A one-dimensional cluster ABC with contact forces

The real line holds one particle A of mass 2, one particle B of mass 2 and one particle C of mass 3. H = Σpᵢ²/2mᵢ + Σgᵢⱼδ(xᵢ − xⱼ) over three pairs (ħ = 1), where g(AB) = −1, g(AC) = −3 and g(BC) = −4. Is ABC stable, and where is the bottom E of its spectrum?

Decimal bounds, including those on the margin of stability, are rounded outwards (lower ones down, upper ones up). Percentages come from the printed bounds.

A pair of reduced mass μ has the cusp exp(−κ|x|), with κ = −μg: κ(AB) = 1 × 1 = 1, κ(AC) = 3 × 6/5 = 18/5 and κ(BC) = 4 × 6/5 = 24/5. So AB is bound at −½ × 1 × 1 = −1/2, AC is bound at −½ × 18/5 × 3 = −27/5 and BC is bound at −½ × 24/5 × 4 = −48/5.

Hall–Post: the internal kinetic energy is the sum of the pairs' relative ones with weights (mᵢ + mⱼ)/7, and each weight divides that pair's energy. That gives E ≥ −(1/2)/(4/7) − (27/5)/(5/7) − (48/5)/(5/7) = −175/8 = −21.8750.

Barta: E is at least the least Hψ/ψ of any positive ψ. The product ψ of the three cusps cancels every δ, and decays in each gap at the rate a = Σκ of the pairs spanning it. With vᵢ = −∂ᵢ ln ψ/mᵢ, the three orderings up to reflection have
ordering | a | v | Hψ/ψ = −Σ½mv² | probability
ABC | 23/5, 42/5 | −23/10, −19/10, 14/5 | −529/100 − 361/100 − 294/25 = −1033/50 | 29/94
ACB | 23/5, 29/5 | −23/10, −2/5, 29/10 | −529/100 − 6/25 − 841/100 = −697/50 | 21/47
BAC | 29/5, 42/5 | −29/10, −13/10, 14/5 | −841/100 − 169/100 − 294/25 = −1093/50 | 23/94
The least value, in BAC, proves E ≥ −1093/50 = −21.8600. The probabilities go as 1/Πa, and averaging gives E ≤ −8437/470 ≤ −17.9510.

The v need not be a gradient. Squaring ∂ᵢ + mᵢvᵢ proves E ≥ −max Σ½mv² whenever the separation speeds of two neighbours, before and after their exchange, add up to at least −2g: 2 for AB, 6 for AC and 8 for BC. The optimum rounds to this, with v reversed and negated in mirror images.
ordering | v | Σ½mv²
ABC | −2.22, −1.7, 2.62 | 18.115
ACB | −2.68, −0.4, 3.28 | 18.1808
BAC | −2.65, −1.17, 2.55 | 18.14515
In ACB, for instance, AC has 2.28 + 3.72 = 6 with CAB and CB has 3.68 + 4.32 = 8 with ABC. Hence E ≥ −18.1808.

For an upper bound, let the rate in a gap depend freely on the two groups that it separates: a = 4.9 for A–BC, 6 for B–AC and 8.1 for C–AB.
ordering | probability | v | Σ½mv² | contacts Σga
ABC | 0.3158 | −2.45, −1.6, 2.7 | 19.50 | −4.9 − 32.4 = −37.3
ACB | 0.4263 | −2.45, −11/30, 3 | 15.20 | −14.7 − 24 = −38.7
BAC | 0.2579 | −3, −1.05, 2.7 | 21.04 | −6 − 24.3 = −30.3
The unrounded entries give E ≤ −18.0272, and sums of 3, 8 and 24 such functions give −18.0466, −18.0669 and −18.0714 (0.41 s).

Against E ≤ −18.0714, relative gaps are 21% for Hall–Post, 21% for Barta and 0.43% for the unrounded v, whose bound is −18.1493 (6 ms). Uncertified, the optimum's multipliers (and the trial state) give probability 0.395 (0.415) to ACB, 0.329 (0.321) to ABC and 0.276 (0.264) to BAC, while ⟨δ⟩ is 2.93 (3.03) for AB, 4.23 (4.18) for AC and 5.17 (5.15) for BC.

Thresholds are −48/5 for A + BC, −27/5 for B + AC and −1/2 for C + AB. So ABC is stable, by at least 8.4714 and at most 8.5493, against A + BC.